Barta's bound for the Heisenberg model on a 10-site fragment of the honeycomb lattice

For 10 spins 1/2, H = Σ Sᵢ·Sⱼ over 9 bonds: 1–2, 2–5, 3–4, 3–6, 5–6, 5–8, 6–9, 7–8, 9–10. Bound the lowest energy E with total Sᶻ = 0, and the step from E to the lowest energy with Sᶻ = 1.

Bounds are rounded outwards (lower ones down, upper ones up) unless marked “about”. Errors and the step's range come from the printed bounds.

Rotating the sublattice {1,3,5,7,9} by π about z (Marshall) makes every exchange element −1/2, so E ≥ min Hψ/ψ for any ψ > 0 on the 252 configurations with 5 spins down. By Lieb–Mattis the ground state has spin (5 − 5)/2 = 0, so E is its energy. If a counts antiparallel bonds, ψ = 1 has Hψ/ψ = 2.25 − a. As a is at most 9 and averages 9×2×5×5/(10×9) = 5, −6.75 ≤ E ≤ −2.750.

Take ψ = tᵃ with t = 1.36. Exchanging an antiparallel bond's spins adds −½t^(the change in a) to the diagonal energy. The worst configuration at each a:
a | configurations | down spins of the worst | Hψ/ψ
9 | 2 | {1,3,5,7,9} | −2.25 − ½(4t⁻¹ + 4t⁻³ + t⁻⁴) ≥ −4.662
8 | 8 | {2,3,5,7,9} | −1.75 − ½(t + 4t⁻¹ + t⁻² + 2t⁻³) ≥ −4.569
7 | 28 | {2,4,5,7,9} | −1.25 − ½(2t + 1 + 4t⁻¹) ≥ −4.581
6 | 56 | {2,3,6,7,9} | −0.75 − ½(t² + 3t + 2t⁻¹) ≥ −4.451
5 | 60 | {1,3,6,7,9} | −0.25 − ½(t⁴ + 4t) ≥ −4.681
4 | 56 | {2,3,5,6,8} | 0.25 − ½(t³ + 3t) ≥ −3.048
3 | 40 | {1,2,3,5,6} | 0.75 − ½(2t³ + t) ≥ −2.446
1 | 2 | {1,2,5,7,8} | 1.75 − ½(t⁴) ≥ 0.039
So E ≥ −4.681. Raising t worsens the row a = 5, and lowering it a = 9. Numerically, those values of a hold 6.4% and 17% of the true state's weight.

For comparison, H is the sum of the stars of 1, 2 and 3 bonds around {1,3,5,7,9}, with the minima −(1 + 2)/4, −(2 + 2)/4 and −(3 + 2)/4, so E ≥ −2×0.75 − 2×1 − 1.25 = −4.75.

The eigenvector certifies −4.23407 ≤ E ≤ −4.23406. Barta's and Rayleigh's bounds, each optimized, with parameters counted after symmetry and errors relative to that upper end:
  tᵃ (1 parameter): −4.668 (10%) and −3.939 (7.0%)
  a factor per bond (3 parameters): −4.455 (5.2%) and −4.208 (0.62%)
  + pairs at distance 2 (6 parameters): −4.408 (4.1%) and −4.216 (0.43%)
  + all pairs (9 parameters): −4.283 (1.2%) and −4.2326 (0.034%)
Rayleigh's best t is about 1.743, and at its unrounded value Barta's bound is about −8.4.

With 4 spins down, such functions give [−3.943, −3.869]. So by them alone the singlet–triplet gap lies between −3.943 + 4.2326 = 0.2896 and −3.869 + 4.283 = 0.414. That sector's eigenvector certifies [−3.87173, −3.87172], and the two eigenvectors narrow the difference to [0.36233, 0.36235].